A sum of squares for a Heisenberg magnet on a cube

Site i has spin sᵢ and spin vector Sᵢ (ħ = 1). Enclose the lowest eigenvalue E₀ of
  H = 3S₁·S₂ + 3S₁·S₄ + 2S₁·S₅ + 3S₂·S₃ + 3S₂·S₆ + 2S₃·S₄ + 3S₃·S₇ + 3S₄·S₈ + 3S₅·S₆ + 3S₅·S₈ + 2S₆·S₇ + 3S₇·S₈, with all spins 1/2

Bounds are rounded outwards (lower ones down, upper ones up). Percentages come from the rounded numbers as printed.

The aim is to write the energy as a constant plus squares A†A, whose means cannot be negative. Write [i j] for 4Sᵢ·Sⱼ. For spins ½, [i j]² = 3 − 2[i j] and [i j][j k] + [j k][i j] = 2[i k]. H is unchanged by the site permutations (1 3 6)(4 7 5) and (1 4)(2 8)(3 5)(6 7). Average the ground state over the group that these generate, and write ≃ between operators that then have equal means. Let K = 4H ≃ 18[1 2] + 9[1 4] + 6[1 5], and take
  A₁ = 5 + [1 2] + [2 3] + [2 6]
    A₁² = 34 + 8[1 2] + 8[2 3] + 8[2 6] + 2[1 3] + 2[1 6] + 2[3 6] ≃ 34 + 24[1 2] + 6[1 3]
  A₂ = 19 + 4[1 4] + 4[3 4] − 3[4 5] + 3[4 7] + 4[4 8]
    A₂² = 559 + 120[1 4] + 120[3 4] − 132[4 5] + 96[4 7] + 120[4 8] + 32[1 3] − 24[1 5] + 24[1 7] + 32[1 8] − 24[3 5] + 24[3 7] + 32[3 8] − 18[5 7] − 24[5 8] + 24[7 8] ≃ 559 + 144[1 4] + 96[1 5] − 22[1 3] + 120[1 2] + 64[1 8]
Let W = 7A₁² + A₂², and compare it with the energy term by term:
operator | coefficient in W | in 16K
[1 2] | 7·24 + 120 = 288 | 288
[1 4] | 144 | 144
[1 5] | 96 | 96
[1 3] | 7·6 − 22 = 20 | 0
[1 8] | 64 | 0
1 | 7·34 + 559 = 797 | 0
So 16K ≃ W − 797 − 20[1 3] − 64[1 8]. As ⟨W⟩ ≥ 0 and each bracket is −3 or 1, 4E₀ ≥ (−797 − 20 − 64)/16 = −881/16 = −55.0625.

For an upper bound, take 2a − 2b + 2c − d, where a = (1,2)(3,7)(4,8)(5,6), b = (1,4)(2,3)(5,6)(7,8), c = (1,4)(2,6)(3,7)(5,8), d = (1,5)(2,8)(3,4)(6,7) are products of singlets (↑↓ − ↓↑)/√2. Between two of them, Sᵢ·Sⱼ is −3/4 or 3/4 times the overlap if their bonds link i to j in an odd or even number of steps, and otherwise 0. So
  ⟨a|H|a⟩ = (3/4)(−3 − 3 − 3 − 3) = −9
  ⟨a|b⟩ = −1/4, ⟨a|H|b⟩ = (−3/16)(−3 − 3 − 3 − 2 − 3 − 3 − 3 − 3) = 69/16
  ⟨a|c⟩ = 1/4, ⟨a|H|c⟩ = (3/16)(−3 − 3 − 2 − 3 − 3 − 3 − 3 − 3) = −69/16
  ⟨a|d⟩ = −1/8, ⟨a|H|d⟩ = (−3/32)(−3 − 3 − 2 − 3 − 3 − 2 − 3 − 3 − 3 − 3 − 2 − 3) = 99/32
  ⟨b|H|b⟩ = (3/4)(−3 − 3 − 3 − 3) = −9
  ⟨b|c⟩ = −1/4, ⟨b|H|c⟩ = (−3/16)(−3 − 3 − 3 − 3 − 3 − 3 − 2 − 3) = 69/16
  ⟨b|d⟩ = 1/8, ⟨b|H|d⟩ = (3/32)(−3 − 3 − 2 − 3 − 3 − 2 − 3 − 3 − 3 − 3 − 2 − 3) = −99/32
  ⟨c|H|c⟩ = (3/4)(−3 − 3 − 3 − 3) = −9
  ⟨c|d⟩ = −1/8, ⟨c|H|d⟩ = (−3/32)(−3 − 3 − 2 − 3 − 3 − 2 − 3 − 3 − 3 − 3 − 2 − 3) = 99/32
  ⟨d|H|d⟩ = (3/4)(−2 − 2 − 2) = −9/2
and ⟨H⟩ = [4·(−9) − 8·(69/16) + 8·(−69/16) − 4·(99/32) + 4·(−9) − 8·(69/16) + 4·(−99/32) + 4·(−9) − 4·(99/32) − 9/2]/[4 − 8·(−1/4) + 8·(1/4) − 4·(−1/8) + 4 − 8·(−1/4) + 4·(1/8) + 4 − 4·(−1/8) + 1] = −2025/164 ≤ −12.3475.

Hence −13.7657 ≤ E₀ ≤ −12.3475, a gap of 11% of the trial energy's depth below the spectrum's mean (at 0). Numerically (uncertified) E₀ ≈ −13.3427, so the upper bound has 70% of the slack.